16 bosons on Haldane's sphere at 2l = 5 with V₀ repulsion

N = 16 bosons share the 6 orbitals of one Landau level on a sphere, a finite shell with l = 5/2. That is one flux quantum below the value 2l = (1/2) N − 2 of the Read–Rezayi ν = 2 state. With n_m the number of pairs of angular momentum 2l − m (m even), and Haldane's pseudopotentials V_m as coefficients,
H = n₀.
Bound the ground-state energy E.

After allowing for any numerical error, bounds are rounded outwards (lower ones down, upper ones up), and the certificate's constant down. Gaps come from the printed numbers.

The 3 numbers n_m ≥ 0 sum to 120. Spread evenly over the pair states they give 62.86, the mean energy of all 20,349 states. The occupations 6 0 0 0 10 0 of the L_z orbitals give E ≤ 42.86. An unrestricted condensate (40 ms) gives E ≤ 45.24. The best vector in 649 occupation states (30 ms) gives E ≤ 38.25. Gaps to the best upper bound are given as shares of the 24.61 gained below that mean.

Minimizing ⟨H⟩ over mean n_m, under conditions that every state obeys, bounds E from below. The rank-k density multipole has the square G_k = 16 + 2 Σ R_k(m) n_m ≥ 0, where the 6j symbol in R_k(m) = 6(−1)^m{5/2 5/2 5−m; 5/2 5/2 k} makes it a polynomial in x = (5 − m)(6 − m)/17.5 − 1: R₁ = x, R₂ = (105 x² + 6 x − 35)/64.
With G₁ alone, the minimum 28.88 has n₀ = 260/9 and n₂ = 820/9, where R₁ ≈ 0.714, −0.314 and G₁ = 0. Dually, with rounded multipliers, every V_m ≥ 0.3055 + 0.9722 R₁, and Σ R_k n_m ≥ −8, so E ≥ 120·0.3055 − 8·0.9722 ≥ 28.88.
With G₁ and G₂ alone, the minimum 36.08 has n₀ ≈ 36.08, n₂ ≈ 70.96 and n₄ = 272/21, where R₂ ≈ 0.357, −0.414, 0.657 and G₁ = G₂ = 0. Dually, again with rounded multipliers, every V_m ≥ 0.3716 + 0.6944 R₁ + 0.3704 R₂, so E ≥ 120·0.3716 − 8·1.0648 ≥ 36.07.
Each row gives the bound, and the multipole that its minimum violates most, both from unrounded n_m.
conditions | E ≥ | gap | worst multipole | time
G_k, k ≤ 1 | 28.88 | 38% | G₂ = −39 | <1 ms
G_k, k ≤ 2 | 36.08 | 8.8% | all ≥ 0 | <1 ms

A rounded certificate for the full linear program subtracts
0.347 G₁ + 0.185 G₂
from H, leaving the constant −8.51200 and pair energies ≥ 0.37140. So E ≥ 120·0.37140 − 8.51200 ≥ 36.05. The best trial state's excess of 2.20 over that sits, by unrounded values, in G₂ (99%), with the other 1% in smaller terms. The unrounded certificate, which isn't printed, proves the stronger 36.08.

In all, 36.08 ≤ E ≤ 38.25, with the lower bound from the unrounded certificate.

The mean n_m at each optimum, and the structure factor from all the unrounded n_m (uncertified):
m | x | spread evenly | linear program | best trial
0 | 0.71 | 62.86 | 36.08 | 38.24
2 | −0.31 | 40.00 | 70.96 | 64.92
4 | −0.89 | 17.14 | 12.95 | 16.84
G_k/16 for k = 1, …, 5, linear program: 0, 0, 4.37, 4.89, 3.22.
Best trial: 0.00, 0.73, 3.96, 4.48, 3.48.

With the same H and other fluxes:
2l | E ≥ | E ≤
3 | 60.00 | 60.01
4 | 44.57 | 45.01
5 | 36.08 | 38.25
6 | 28.67 | 30.39
The cusp E(4) + E(6) − 2E(5) lies between −3.26 and 3.24, which leaves its sign open.